Inner projections for two charged anyons with statistics parameter 1/4 in a trap

Two anyons in a plane gain the phase exp(iπα), α = 1/4, on exchange, and their wavefunction vanishes at contact. They have H = ½(p₁² + p₂² + r₁² + r₂²) + V in oscillator units, with V = 5/r at distance r. E is the lowest level with relative angular momentum −2 + α and an unexcited centre of mass.

Bounds are rounded outwards (lower ones down, upper ones up). Gaps come from the printed numbers.

Write the state as f(r) times the free r^(7/4) exp(−r²/4). On f, H = 15/4 + K + V, and means ⟨…⟩ have the weight r^(9/2) exp(−r²/2). Here Krᵏ = k rᵏ − k(k + 7/2) rᵏ⁻², so Kr = −(9/2)/r + r and Kr² = −11 + 2r². Its levels are 0, 2, 4, 6, … ⟨Krᵏ⟩ = 0 and ⟨r⟩ = μ = √2 Γ(13/4)/Γ(11/4) ≈ 2.241535 give ⟨r⁻¹⟩ = (2/9)μ, ⟨r²⟩ = 11/2, ⟨r³⟩ = (13/2)μ, ⟨r⁴⟩ = 165/4 and ⟨r⁵⟩ = (221/4)μ.

Schwarz's inequality gives V ≥ |g⟩⟨g|/⟨g²/V⟩ for any g. Choosing g = (K − ε)f makes this weaker repulsion solvable: it lifts as many of K's levels above ε as the quadratic form G = ⟨fg⟩ + ⟨g²/V⟩ has negative directions. Try f = 1 + (10/9)r, with Kf = −5/r + (10/9)r and 1/V = r/5:
⟨f²⟩ = ⟨1 + (20/9)r + (100/81)r²⟩ = 1 + (20/9)μ + 550/81 = 631/81 + (20/9)μ
⟨f Kf⟩ = ⟨−5/r − 50/9 + (10/9)r + (100/81)r²⟩ = −(10/9)μ − 50/9 + (10/9)μ + 550/81 = 100/81
⟨rf²⟩ = ⟨r + (20/9)r² + (100/81)r³⟩ = μ + 110/9 + (650/81)μ = 110/9 + (731/81)μ
⟨rf Kf⟩ = ⟨−5 − (50/9)r + (10/9)r² + (100/81)r³⟩ = −5 − (50/9)μ + 55/9 + (650/81)μ = 10/9 + (200/81)μ
⟨r(Kf)²⟩ = ⟨25/r − (100/9)r + (100/81)r³⟩ = (50/9)μ − (100/9)μ + (650/81)μ = (200/81)μ.
So G ≈ 2.3415 − 15.430ε + 6.4903ε², negative from 0.163 to 2.214. K's next level is 2, so this proves only E − 15/4 ≥ 2. This f has the exact cusp, so (K + V)f = 50/9 + (10/9)r, with mean 2.24510 and variance 0.0747. Temple's bound would need a mean below the free level 2.

At ε = 2.212, two levels must be lifted:
f = 1 + 0.12r − 0.19r²
g = −0.54/r − 0.122 − 0.14544r + 0.04028r²
⟨fg⟩ ≈ −0.1742
⟨g²/V⟩ ≈ 0.1002;
f = 1 + 0.98r + 0.33r²
g = −4.41/r − 5.842 − 1.18776r − 0.06996r²
⟨fg⟩ ≈ ⟨−4.41/r − 10.1638 − 8.36822r − 3.161825r² − 0.4605216r³ − 0.0230868r⁴⟩ ≈ −56.17032
⟨g²/V⟩ ≈ ⟨3.88962/r + 10.30529 + 8.921001r + 2.898967r² + 0.4456373r³ + 0.03323828r⁴ + 0.0009788803r⁵⟩ ≈ 56.16907.
G ≈ [[−0.0740, −0.000727], [−0.000727, −0.00125]] is negative definite, so E − 15/4 ≥ 2.212. Bazley's projection on 1, 2, 4, 8 and 16 of K's eigenfunctions gives 2.000, 2.2092, 2.21109, 2.21180 and 2.211996.

Building f from the first n of 1, r, r², …, with Rayleigh–Ritz in the same, encloses E − 15/4. Gaps are relative to V's shift of this level, about 2.21.
n | lower | upper | gap | time
2 | 1.99 | 2.22 | 10% | 9 ms
3 | 2.2120440 | 2.2120535 | 0.00043% | 8 ms
4 | 2.212050039 | 2.212050090 | 2.3×10⁻⁶% | 9 ms
So 5.962050039 ≤ E ≤ 5.962050090.